Completing the square for a Coulomb-plus-quartic potential in three dimensions

(a) A particle in three dimensions has H = −∇² + V with V = 4r⁴ − 4/r (ħ²/2m = 1). E₀ is its lowest energy. Bound E₀ from below by factorizing H, and from above by a trial state.
(b) E₀ is its lowest energy with angular momentum ℓ = 2. The rest is as in (a).
(c) E₀ is its lowest energy with angular momentum ℓ = 3. The rest is as in (a).

Bounds are rounded outwards (lower ones down, upper ones up). Gaps, and the percentages by which bounds miss, come from the rounded numbers as printed.

(a) The ground state has no node, so work among radial states. Here ∇²ψ = ψ″ + 2ψ′/r, with weight r².

For real W(r), integrating ‖ψ′ + Wψ‖² by parts gives H = A†A + U, with A = d/dr + W and U = V + div W − W², where div W = W′ + 2W/r (it is enough to treat ψ that vanish near r = 0). As A†A ≥ 0, E₀ ≥ inf U, and a number lies under U if the difference can be written with no negative term.

With W = a, U = 4r⁴ − a² + (2a − 4)/r, and inf U is largest near a = 2.17. For W = 7/3,
  div W = 14/(3r) and W² = 49/9
  U = 4r⁴ − 49/9 + 2/(3r)
  r(U + 47/12) = 4r⁵ − 55r/36 + 2/3 = r(r − 1/2)²(4r² + 4r + 3) + 2(r − 41/72)² + 47/2592 ≥ 0
so E₀ ≥ −47/12 > −3.92.

Upper bound. The mean energy of any trial state is at least E₀. The state ψ = e^(−a²r²/2) has ⟨rⁿ⁺²⟩/⟨rⁿ⟩ = (n + 3)/(2a²) and ⟨r⟩ = 2/(√π·a), and kinetic energy 3a²/2. So ⟨H⟩ = 3a²/2 + 15/a⁴ − 8a/√π, which has a minimum near a = 2.05, and a = 2 gives E₀ ≤ 6 + 15/16 − 16/√π = 111/16 − 16/√π < −2.08.

A more flexible state does better. Take ψ = (1 + 4r)φ with φ = e^(−4r), so that ψ′/φ = −16r. Averaging over the normalized φ², ⟨rⁿ⁺¹⟩/⟨rⁿ⟩ = (n + 3)/8, so ⟨1/r⟩ = 4, ⟨r⟩ = 3/8, ⟨r²⟩ = 3/16, ⟨r⁴⟩ = 45/512, ⟨r⁵⟩ = 315/4096 and ⟨r⁶⟩ = 315/4096. Then
  norm = ⟨16r² + 8r + 1⟩ = 3 + 3 + 1 = 7
  kinetic = ⟨256r²⟩ = 48
  potential = ⟨64r⁶ + 32r⁵ + 4r⁴ − 64r − 32 − 4/r⟩ = 315/64 + 315/128 + 45/128 − 24 − 32 − 16 = −4113/64
and E₀ ≤ (48 − 4113/64)/7 = −1041/448 < −2.32.

So −3.92 ≤ E₀ ≤ −2.32, a gap of 23% of the kinetic energy (6.98). Numerically (uncertified) E₀ ≈ −2.498. On the same scale the lower bound misses it by 20%, and the upper bounds −2.08 and −2.32 by 6.0% and 2.6%. In the numerical state, ⟨A†A⟩ makes up 22% of E₀ + 47/12 and ⟨U + 47/12⟩ the other 78%.

(b) Writing ψ = r²Yf(r), with Y a spherical harmonic, makes f a radial function in 7 dimensions, with ∇²f = f″ + 6f′/r and weight r⁶.

For real W(r), integrating ‖f′ + Wf‖² by parts gives H = A†A + U, with A = d/dr + W and U = V + div W − W², where div W = W′ + 6W/r (it is enough to treat f that vanish near r = 0).

With W = a, U = 4r⁴ − a² + (6a − 4)/r, and inf U is largest near a = 3.06. For W = 3,
  div W = 18/r and W² = 9
  U = 4r⁴ − 9 + 14/r
  r(U − 71/8) = 4r⁵ − 143r/8 + 14 = r(r − 1)²(4r² + 8r + 12) + 16(r − 239/256)² + 223/4096 ≥ 0
so E₀ ≥ 71/8 = 8.875.

With W = br² + a, U = (4 − b²)r⁴ − 2abr² + 8br − a² + (6a − 4)/r, and inf U is largest near a = 1.47 and b = 1.93. For W = 48r²/25 + 3/2,
  div W = 384r/25 + 9/r and W² = 2304r⁴/625 + 144r²/25 + 9/4
  U = 196r⁴/625 − 144r²/25 + 384r/25 − 9/4 + 5/r
  r(U − 316/25) = 196r⁵/625 − 144r³/25 + 384r²/25 − 1489r/100 + 5 = (r − 1)²[(196/625)r(r − 2)² + (1176/625)(r − 949/588)² + 13427/294000] + (59/400)(r − 3/5)² ≥ 0
so E₀ ≥ 316/25 = 12.64.

Upper bound. The state f = e^(−a²r²/2) has ⟨rⁿ⁺²⟩/⟨rⁿ⟩ = (n + 7)/(2a²) and ⟨r⟩ = 16/(5√π·a), and kinetic energy 7a²/2. So ⟨H⟩ = 7a²/2 + 63/a⁴ − 64a/(15√π), which has a minimum near a = 1.88, and a = 15/8 gives E₀ ≤ 1575/128 + 28672/5625 − 8/√π < 12.889.

So 12.640 ≤ E₀ ≤ 12.889, a gap of 2.0% of the kinetic energy (12.3). Numerically (uncertified) E₀ ≈ 12.8434. On the same scale the lower bounds 8.875 and 12.640 miss it by 32% and 1.7%, and the upper by 0.37%. In the numerical state, and for the last W, ⟨A†A⟩ makes up 4% of E₀ − 316/25 and ⟨U − 316/25⟩ the other 96%.

(c) Writing ψ = r³Yf(r), with Y a spherical harmonic, makes f a radial function in 9 dimensions, with ∇²f = f″ + 8f′/r and weight r⁸.

For real W(r), integrating ‖f′ + Wf‖² by parts gives H = A†A + U, with A = d/dr + W and U = V + div W − W², where div W = W′ + 8W/r (it is enough to treat f that vanish near r = 0).

With W = a, U = 4r⁴ − a² + (8a − 4)/r, and inf U is largest near a = 3.65. For W = 4,
  div W = 32/r and W² = 16
  U = 4r⁴ − 16 + 28/r
  r(U − 136/9) = 4r⁵ − 280r/9 + 28 = r(r − 7/6)²(4r² + 28r/3 + 49/3) + (686/27)(r − 823/784)² + 47/24192 ≥ 0
so E₀ ≥ 136/9 > 15.11.

With W = br² + a, U = (4 − b²)r⁴ − 2abr² + 10br − a² + (8a − 4)/r, and inf U is largest near a = 1.55 and b = 1.95. For W = 31r²/16 + 25/16,
  div W = 155r/8 + 25/(2r) and W² = 961r⁴/256 + 775r²/128 + 625/256
  U = 63r⁴/256 − 775r²/128 + 155r/8 − 625/256 + 17/(2r)
  r(U − 98/5) = 63r⁵/256 − 775r³/128 + 155r²/8 − 28213r/1280 + 17/2 = (r − 1)²[(63/256)r(r − 2)² + (189/128)(r − 9/4)² + 11r/32 + 2751/10240] + (81/160)(r − 11/9)² ≥ 0
so E₀ ≥ 98/5 = 19.6.

Upper bound. The state f = e^(−a²r²/2) has ⟨rⁿ⁺²⟩/⟨rⁿ⟩ = (n + 9)/(2a²) and ⟨r⟩ = 128/(35√π·a), and kinetic energy 9a²/2. So ⟨H⟩ = 9a²/2 + 99/a⁴ − 128a/(35√π), which has a minimum near a = 1.92, and a = 19/10 gives E₀ ≤ 3249/200 + 990000/130321 − 1216/(175√π) < 19.93.

So 19.60 ≤ E₀ ≤ 19.93, a gap of 2.0% of the kinetic energy (16.5). Numerically (uncertified) E₀ ≈ 19.837. On the same scale the lower bounds 15.11 and 19.60 miss it by 29% and 1.4%, and the upper by 0.56%. In the numerical state, and for the last W, ⟨A†A⟩ makes up 3% of E₀ − 98/5 and ⟨U − 98/5⟩ the other 97%.